Which solvable potential comes closest to a three-quarter-power potential for charmonium?

In the continuum in three dimensions, H = −0.625∇² + V(r), in GeV and GeV⁻¹, for two quarks of mass 1.6, with V(r) = −0.6/r^(3/4) + 0.3r^(3/4). With n radial nodes, bound the levels (n = 0, ℓ = 3), (n = 2, ℓ = 1), (n = 0, ℓ = 4) and (n = 3, ℓ = 0) by pointwise comparison with solvable potentials. Errors, in brackets, are relative to the kinetic energy.

Bounds are rounded outwards (lower ones down, upper ones up). Errors and the gap come from the printed numbers.

Let U be V plus the centrifugal term. If U − W ≥ c everywhere, min–max puts each level above c plus W's level, and U − W ≤ c puts it below. Each c is proved in interval arithmetic, for rounded parameters. Only some of the forms tried are listed. On each side the last is the best, leaving aside any that barely improves on a simpler one. Errors are measured from the middle of the node count's interval.

For n = 0, ℓ = 3, U = −0.6/r^(3/4) + 0.3r^(3/4) + 7.5/r², and a validated node count gives 1.28480 < E < 1.28481, with a kinetic energy near 0.451.
- The Coulomb form, W = 0.625[s(s − 1)/r² − b/r], has the level 0.625[−b²/(2n + 2s)²]. With s = 4 and b = 6.68: W = 7.5/r² − 4.175/r and U − W ≥ 1.6576, tightest at r ≈ 4.8. Adding 0.625[−(6.68/8)²] ≈ −0.4358 gives E ≥ 1.221 (14%).
- The Pöschl–Teller form, W = 0.625[α²s(s − 1)/sinh²(αr) − α²b(b + 1) sech²(αr)], has the level 0.625[−α²(b − s − 2n)²] if b > s + 2n. With α = 0.13, s = 3.61 and b = 11.5: W = 0.09952093125/sinh²(0.13r) − 1.518359375 sech²(0.13r) and U − W ≥ 1.93929, tightest at r ≈ 3.4 and 6.1. Adding 0.625[−(0.13·7.89)²] ≈ −0.65754 gives E ≥ 1.2817 (0.69%).
- From below, the search found no gain from moving s away from 4 in the Coulomb form.
- The oscillator form, W = 0.625[s(s − 1)/r² + b²r²], has the level 0.625[b(4n + 2s + 1)]. With s = 4 and b = 0.162: W = 7.5/r² + 0.0164025r² and U − W ≤ 0.4155, tightest at r ≈ 5.3. Adding 0.625[0.162·9] ≈ 0.9113 gives E ≤ 1.327 (9.4%).
- The trigonometric Rosen–Morse form, W = 0.625[s(s − 1)α²/sin²(αr) − bα cot(αr)], has the level 0.625[−b²/(2n + 2s)² + α²(n + s)²] inside a wall at π/α. With α = 0.18, s = 4.96 and b = 7.34: W = 0.3977424/sin²(0.18r) − 0.82575 cot(0.18r) and U − W ≤ 1.13224, tightest at r ≈ 3.7 and 6.4. Adding 0.625[0.8928² − (7.34/9.92)²] ≈ 0.15601 gives E ≤ 1.2883 (0.77%).
- From above, the search found no gain from moving s away from 4 in the oscillator form.
The gap is 1.5%. This is how far the two best curves lie from U:
r | 2.6 | 3.7 | 5.1 | 6.6 | 8.2
probability inside r | 2% | 14% | 51% | 85% | 98%
Pöschl–Teller, below | 0.01000 | 0.00044 | 0.00138 | 0.00059 | 0.01704
trigonometric Rosen–Morse, above | 0.02244 | 0.00001 | 0.00146 | 0.00019 | 0.01362

For n = 2, ℓ = 1, U = −0.6/r^(3/4) + 0.3r^(3/4) + 1.25/r², and a validated node count gives 1.5330 < E < 1.5331, with a kinetic energy near 0.520.
- Coulomb, with s = 2 and b = 6.65: W = 1.25/r² − 4.15625/r and U − W ≥ 1.6537, tightest at r ≈ 4.8. Adding 0.625[−(6.65/8)²] ≈ −0.4319 gives E ≥ 1.221 (60%).
- Pöschl–Teller, with α = 0.13, s = 1.6 and b = 12.8: W = 0.01014/sinh²(0.13r) − 1.86576 sech²(0.13r) and U − W ≥ 2.0491, tightest at r ≈ 1.7 and 8.4. Adding 0.625[−(0.13·7.2)²] ≈ −0.5476 gives E ≥ 1.501 (6.2%).
- Oscillator, with s = 2 and b = 0.131: W = 1.25/r² + 0.010725625r² and U − W ≤ 0.6263, tightest at r ≈ 7.1. Adding 0.625[0.131·13] ≈ 1.0644 gives E ≤ 1.691 (30%).
- Trigonometric Rosen–Morse, with α = 0.2, s = 2.86 and b = 5.34: W = 0.13299/sin²(0.2r) − 0.6675 cot(0.2r) and U − W ≤ 1.1687, tightest at r ≈ 1.8 and 8.3. Adding 0.625[0.972² − (5.34/9.72)²] ≈ 0.4019 gives E ≤ 1.571 (7.3%).

For n = 0, ℓ = 4, U = −0.6/r^(3/4) + 0.3r^(3/4) + 12.5/r², and a validated node count gives 1.48180 < E < 1.48181, with a kinetic energy near 0.492.
- Coulomb, with s = 5 and b = 8.71: W = 12.5/r² − 5.44375/r and U − W ≥ 1.899, tightest at r ≈ 5.7. Adding 0.625[−(8.71/10)²] ≈ −0.4742 gives E ≥ 1.424 (12%).
- Pöschl–Teller, with α = 0.1, s = 4.46 and b = 16.4: W = 0.0964475/sinh²(0.1r) − 1.7835 sech²(0.1r) and U − W ≥ 2.37062, tightest at r ≈ 4.5 and 7.6. Adding 0.625[−(0.1·11.94)²] ≈ −0.891023 gives E ≥ 1.4795 (0.47%).
- Oscillator, with s = 5 and b = 0.144: W = 12.5/r² + 0.01296r² and U − W ≤ 0.5279, tightest at r ≈ 6.2. Adding 0.625[0.144·11] ≈ 0.9900 gives E ≤ 1.518 (7.4%).
- Trigonometric Rosen–Morse, with α = 0.16, s = 6.04 and b = 8.77: W = 0.4870656/sin²(0.16r) − 0.877 cot(0.16r) and U − W ≤ 1.23008, tightest at r ≈ 4.2 and 7.1. Adding 0.625[0.9664² − (8.77/12.08)²] ≈ 0.25429 gives E ≤ 1.4844 (0.53%).

For n = 3, ℓ = 0, U = −0.6/r^(3/4) + 0.3r^(3/4), and a validated node count gives 1.6515 < E < 1.6516, with a kinetic energy near 0.555.
- Pöschl–Teller, with α = 0.17, s = 0.71 and b = 10.4: W = −0.00371906875/sinh²(0.17r) − 2.14149 sech²(0.17r) and U − W ≥ 1.7985, tightest at r ≈ 0.57 and 8.1. Adding 0.625[−(0.17·3.69)²] ≈ −0.2459 gives E ≥ 1.552 (18%).
- Oscillator, with s = 1 and b = 0.122: W = 0.0093025r² and U − W ≤ 0.7058, tightest at r ≈ 7.9. Adding 0.625[0.122·15] ≈ 1.1438 gives E ≤ 1.850 (36%).
- Trigonometric Rosen–Morse, with α = 0.21, s = 1.93 and b = 4.27: W = 0.04947193125/sin²(0.21r) − 0.5604375 cot(0.21r) and U − W ≤ 1.2034, tightest at r ≈ 1.1 and 9.0. Adding 0.625[1.0353² − (4.27/9.86)²] ≈ 0.5527 gives E ≤ 1.757 (19%).

By these comparisons, the step from (n = 0, ℓ = 4) up to (n = 2, ℓ = 1) is between 0.016 and 0.092, which proves their order.